Shifting the density of four strictly correlated dipoles on 8 sites of a square lattice

A finite lattice model has four dipoles, at most one per site. The sites are A (1,0), B (1,1), C (0,2), D (1,2), E (2,2), F (0,3), G (1,3), H (1,4):

    A
    B
  C D E
  F G
    H

The dipolar pair energy 400/r³ is rounded to w = 400, 141, 50, 36, 15, 13, 6 at squared distances r² = 1, 2, 4, 5, 9, 10, 16. For 0 ≤ x ≤ 0.8 the mean occupations are ρ = A 0.3, B 1 − x, C 0.4, D 0.5, E 0.4, F 0.2 + x, G 1 − x, H 0.2 + x. A plan is a mixture of configurations (lists of occupied sites) with these means, and V(x) is the least mean repulsion of any plan.

The pair energies are
    B   C   D   E   F   G   H
A 400  36  50  36  13  15   6
B     141 400 141  36  50  15
C         400  50 400 141  36
D             400 141 400  50
E                  36 141  36
F                     400 141
G                         400

Lower bounds. For a potential u on the sites, let c be the least of repulsion minus summed u over the 70 configurations. Averaging over a plan gives V(x) ≥ c + Σ u_i ρ_i(x), a line of slope u_F + u_H − u_B − u_G. Each u below is optimal at the stated x, and a configuration that attains c is in brackets.
1. At x = 0, u = (110, 518, 82, 623, 0, 222, 754, 110) has c = 1315 − 2005 = −690 (ABDG) and Σuρ = 1715.7 − 940x, so V ≥ 1025.7 − 940x.
2. At x = 0.8, u = (0, 382, 767, 872, 403, 1026, 1131, 662) has c = 401 − 2560 = −2159 (ADFH) and Σuρ = 2754.6 + 175x, so V ≥ 595.6 + 175x.
3. Lines 1 and 2 cross at x ≈ 0.39, where u = (0, 382, 471, 991, 394, 611, 1131, 513) has c = 1019 − 2733 = −1714 (ADFG) and Σuρ = 2579.3 − 389x, so V ≥ 865.3 − 389x.
4. Lines 1 and 3 cross at x ≈ 0.29, where u = (110, 492, 77, 597, 0, 217, 737, 119) has c = 914 − 1556 = −642 (ABFG) and Σuρ = 1658.5 − 893x, so V ≥ 1016.5 − 893x.
5. Lines 2 and 3 cross at x ≈ 0.48, where u = (0, 382, 746, 991, 403, 886, 1131, 522) has c = 401 − 2399 = −1998 (ADFH) and Σuρ = 2749.7 − 105x, so V ≥ 751.7 − 105x.
6. Lines 1 and 4 cross at x ≈ 0.20, where u = (110, 504, 68, 609, 0, 208, 740, 110) has c = 1315 − 1963 = −648 (ABDG) and Σuρ = 1672.3 − 926x, so V ≥ 1024.3 − 926x.
7. Lines 2 and 5 cross at x ≈ 0.56, where u = (0, 382, 746, 851, 403, 886, 991, 522) has c = 401 − 2259 = −1858 (ADFH) and Σuρ = 2539.7 + 35x, so V ≥ 681.7 + 35x.
8. Lines 4 and 6 cross at x ≈ 0.24, where u = (110, 504, 77, 609, 0, 217, 749, 119) has c = 914 − 1580 = −666 (ABFG) and Σuρ = 1688.5 − 917x, so V ≥ 1022.5 − 917x.
9. Lines 2 and 7 cross at x ≈ 0.62, where u = (0, 382, 746, 851, 403, 1005, 1110, 641) has c = 401 − 2497 = −2096 (ADFH) and Σuρ = 2706.3 + 154x, so V ≥ 610.3 + 154x.

Upper bounds. At both ends, and wherever the highest line changes, a plan attains it:
x = 0: 0.4 BCEG + 0.2 ABDG + 0.2 BDGH + 0.1 ABFG + 0.1 BDFG costs 0.4·664 + 0.2·1315 + 0.2·1315 + 0.1·914 + 0.1·1427 = 1025.7.
Lines 1 and 6, x = 1.4/14 = 0.1: 0.4 BCEG + 0.2 BDGH + 0.1 ABDG + 0.1 ABFG + 0.1 ADFG + 0.1 BDFH costs 0.4·664 + 0.2·1315 + 0.1·1315 + 0.1·914 + 0.1·1019 + 0.1·783 = 931.7.
Lines 6 and 8, x = 1.8/9 = 0.2: 0.4 BCEG + 0.2 BDFH + 0.1 ABFG + 0.1 ADFG + 0.1 ADGH + 0.1 BDGH costs 0.4·664 + 0.2·783 + 0.1·914 + 0.1·1019 + 0.1·921 + 0.1·1315 = 839.1.
Lines 8 and 4, x = 6/24 = 0.25: 0.35 BCEG + 0.25 BDFH + 0.15 ADGH + 0.1 ADFG + 0.05 ABFG + 0.05 BCGH + 0.05 BEFG costs 0.35·664 + 0.25·783 + 0.15·921 + 0.1·1019 + 0.05·914 + 0.05·783 + 0.05·804 = 793.25.
Lines 4 and 3, x = 151.2/504 = 0.3: 0.3 BCEG + 0.2 BDFH + 0.1 ADFG + 0.1 ADFH + 0.1 ADGH + 0.1 BCGH + 0.1 BEFG costs 0.3·664 + 0.2·783 + 0.1·1019 + 0.1·401 + 0.1·921 + 0.1·783 + 0.1·804 = 748.6.
Lines 3 and 5, x = 113.6/284 = 0.4: 0.3 ADFH + 0.3 BCEG + 0.1 BCGH + 0.1 BDFH + 0.1 BEFG + 0.1 DFGH costs 0.3·401 + 0.3·664 + 0.1·783 + 0.1·783 + 0.1·804 + 0.1·1532 = 709.7.
Lines 5 and 7, x = 70/140 = 0.5: 0.3 ADFH + 0.2 BDFH + 0.1 BCEG + 0.1 BCGH + 0.1 BEFG + 0.1 CEFG + 0.1 CEGH costs 0.3·401 + 0.2·783 + 0.1·664 + 0.1·783 + 0.1·804 + 0.1·1168 + 0.1·804 = 699.2.
Lines 7 and 9, x = 71.4/119 = 0.6: 0.3 ADFH + 0.2 BDFH + 0.1 BCGH + 0.1 BEFG + 0.1 CEFG + 0.1 CEFH + 0.1 CEGH costs 0.3·401 + 0.2·783 + 0.1·783 + 0.1·804 + 0.1·1168 + 0.1·699 + 0.1·804 = 702.7.
Lines 9 and 2, x = 14.7/21 = 0.7: 0.3 ADFH + 0.2 BDFH + 0.2 CEFH + 0.1 BFGH + 0.1 CEFG + 0.1 CEGH costs 0.3·401 + 0.2·783 + 0.2·699 + 0.1·1042 + 0.1·1168 + 0.1·804 = 718.1.
x = 0.8: 0.3 ADFH + 0.3 CEFH + 0.2 BFGH + 0.1 CDFH + 0.1 DEFH costs 0.3·401 + 0.3·699 + 0.2·1042 + 0.1·1168 + 0.1·804 = 735.6.
Mixing neighbouring plans attains it in between, so V is exact throughout. Its greatest sag below its end-to-end chord is 170.95, and relative to that the largest gap was 31% with 2 lines, 13% with 3 or 4, 4.7% with 5 or 6 and 1.0% with 7 or 8.

At a kink two potentials are optimal, so their difference stops a combination of counts n from fluctuating:
x | slope | in every optimal plan
0.1 | −940 → −926 | n(AEH) = 1
0.2 | −926 → −917 | n(CFGH) = 2
0.25 | −917 → −893 | n(BDG) = 2
0.3 | −893 → −389 | n(AB) = 1
0.4 | −389 → −105 | 275n(CF) + 9n(EH) = 284
0.5 | −105 → 35 | n(DG) = 1
0.6 | 35 → 154 | n(FGH) = 2
0.7 | 154 → 175 | n(ABE) = 1
For any bias b between −893 and −389, V(x) − bx is least at x = 0.3.